Freezing one spin at a time: a lower bound for an acyclic C₁₄H₁₆ dianion in the Hubbard model

The neutral parent is C₁₄H₁₆, with the SMILES C=CC(C=C)=CC(=C)C=C(C=C)C=C. Its 14 carbons, numbered in that order, have one π orbital each, and the 13 bonds are 1–2–3–4–5, 6–7–8, 9–10–11–12, 13–14, 3–6, 7–9 and 10–13. The Hamiltonian is H = −Σ tᵢⱼhᵢⱼ + U Σ nᵢ↑nᵢ↓, where hᵢⱼ = Σσ (c†ᵢσ cⱼσ + h.c.) hops along a bond. The hopping tᵢⱼ is 0.9 on 2–3, 3–4, 6–7, 7–9, 10–11 and 10–13, and 1.1 on the other bonds, with U = 2.

We bound E₀, the lowest energy of this finite lattice model with 16 π electrons, from below using only 14×14 matrices.

Bounds are rounded outwards (lower ones down, upper ones up), unless marked “about”. Gaps and percentages come from the printed numbers.

The Hückel levels are ±2.134, ±1.907, ±1.461, ±1.100 (twice), ±0.634 and ±0.427, so 16 free electrons close a shell below a gap of 0.207. Minimizing the one-body part and the interaction separately gives about −12.67. From above, the best determinant found, with Sᶻ = 1, gives −7.561 and a matrix-product state of bond dimension 200 gives E₀ ≤ −8.432, a correlation energy of 0.871.

Every multiplet has a state with eight electrons of each spin. Write H = H↑ + H↓, where H↑ has the up spins' one-body terms and half of the interaction. The down electrons don't move in H↑ (a Falicov–Kimball model), so its minimum is found by freezing them on eight atoms, raising those by 1, and filling the lowest eight levels. H↓ has the same minimum. There are 3,003 patterns, in 574 symmetry classes, and all were bounded in interval arithmetic in 0.06 s. These are the lowest eight and the highest two. A bond is cut if just one of its ends holds a frozen electron.

frozen on | equivalent patterns | bonds cut | moving electrons there | energy ≥
{1, 2, 3, 4, 5, 7, 11, 13} | 2 | 8 | 3.31 | −4.5821
{1, 2, 3, 4, 6, 7, 11, 13} | 4 | 7 | 3.35 | −4.5607
{1, 2, 3, 5, 6, 7, 11, 13} | 4 | 8 | 3.37 | −4.5456
{2, 3, 4, 6, 7, 9, 11, 13} | 2 | 8 | 3.34 | −4.5439
{2, 3, 4, 6, 7, 10, 11, 13} | 2 | 7 | 3.36 | −4.5292
{1, 2, 4, 6, 7, 9, 11, 13} | 4 | 10 | 3.38 | −4.5238
{1, 2, 3, 5, 7, 10, 11, 13} | 4 | 9 | 3.33 | −4.5200
{1, 2, 4, 5, 6, 7, 11, 13} | 2 | 9 | 3.45 | −4.5112
{1, 2, 4, 5, 7, 8, 9, 10} | 2 | 5 | 4.19 | −3.9024
{1, 2, 3, 6, 7, 8, 9, 10} | 4 | 3 | 4.19 | −3.8695

With {1, 2, 3, 4, 5, 7, 11, 13} frozen, the filled levels are −1.777, −1.338, −0.818, −0.708, −0.418, −0.100, −0.046 and 0.622, and the next is 1.276. Before rounding, the filled levels add up to the table's first energy, so E₀ ≥ 2×(−4.5821) = −9.1642. That closes 83% of the distance from −12.67 to the upper bound and leaves 84% of the correlation energy.

Nothing yet makes the frozen and the moving electrons share one density, as the two spins do at Sᶻ = 0 in any multiplet. Adding Σ wᵢ(nᵢ↑ − nᵢ↓) to H↑ and subtracting it from H↓ leaves H unchanged, and keeps the halves mirror images. A moving electron now pays wᵢ and a frozen one −wᵢ. The table gives mean densities per spin and atom for the pattern above, each rounded on its own, and tuned values of w, with w₁ = 0.

equivalent atoms | frozen | moving | trial state | w
1, 5, 12, 14 | 1/2 | 0.61 | 0.56 | 0
2, 4, 11, 13 | 1 | 0.43 | 0.54 | −0.05
3, 10 | 1/2 | 0.55 | 0.59 | −0.01
6, 9 | 0 | 0.77 | 0.60 | 0.02
7 | 1 | 0.38 | 0.57 | −0.07
8 | 0 | 0.84 | 0.69 | 0.06

lowest patterns now | bonds cut | filled levels' sum ≥ | Σw over the pattern | energy ≥
{1, 2, 3, 5, 6, 9, 11, 13} | 9 | −4.5189 | −0.12 | −4.3989
{1, 3, 5, 6, 9, 11, 12, 13} | 10 | −4.4670 | −0.07 | −4.3970
{1, 2, 3, 5, 6, 8, 10, 12} | 8 | −4.3854 | 0.01 | −4.3954
{1, 2, 3, 5, 6, 7, 11, 13} | 8 | −4.6045 | −0.21 | −4.3945
{1, 3, 5, 6, 7, 8, 10, 12} | 9 | −4.4021 | −0.01 | −4.3921
{1, 2, 3, 5, 6, 8, 11, 13} | 8 | −4.4717 | −0.08 | −4.3917

So E₀ ≥ 2×(−4.3989) = −8.7978, and the gap shrinks by 50%, to 42% of the correlation energy. For other U and electron numbers N the same steps give:

U | N | a lowest pattern at w = 0 | bonds cut | E₀ ≥ | with tuned w | E₀ ≤ (determinant)
−4 | 16 | {1, 3, 5, 6, 8, 9, 11, 13} | 12 | −40.529 | −40.308 | −37.802
0.5 | 16 | {1, 2, 3, 4, 6, 7, 11, 13} | 7 | −14.599 | −14.475 | −14.357
4 | 16 | {1, 2, 3, 4, 5, 7, 11, 13} | 8 | −3.116 | −2.597 | 0.078
8 | 16 | {2, 3, 4, 6, 9, 10, 11, 13} | 6 | 6.816 | 7.434 | 10.677
16 | 16 | {2, 3, 4, 6, 9, 10, 11, 13} | 6 | 23.970 | 24.586 | 27.666
2 | 14 | {2, 4, 6, 8, 9, 11, 13} | 13 | −12.179 | −12.179 | −10.559
2 | 18 | {1, 2, 3, 4, 7, 10, 11, 12, 13} | 7 | −5.406 | −4.865 | −3.705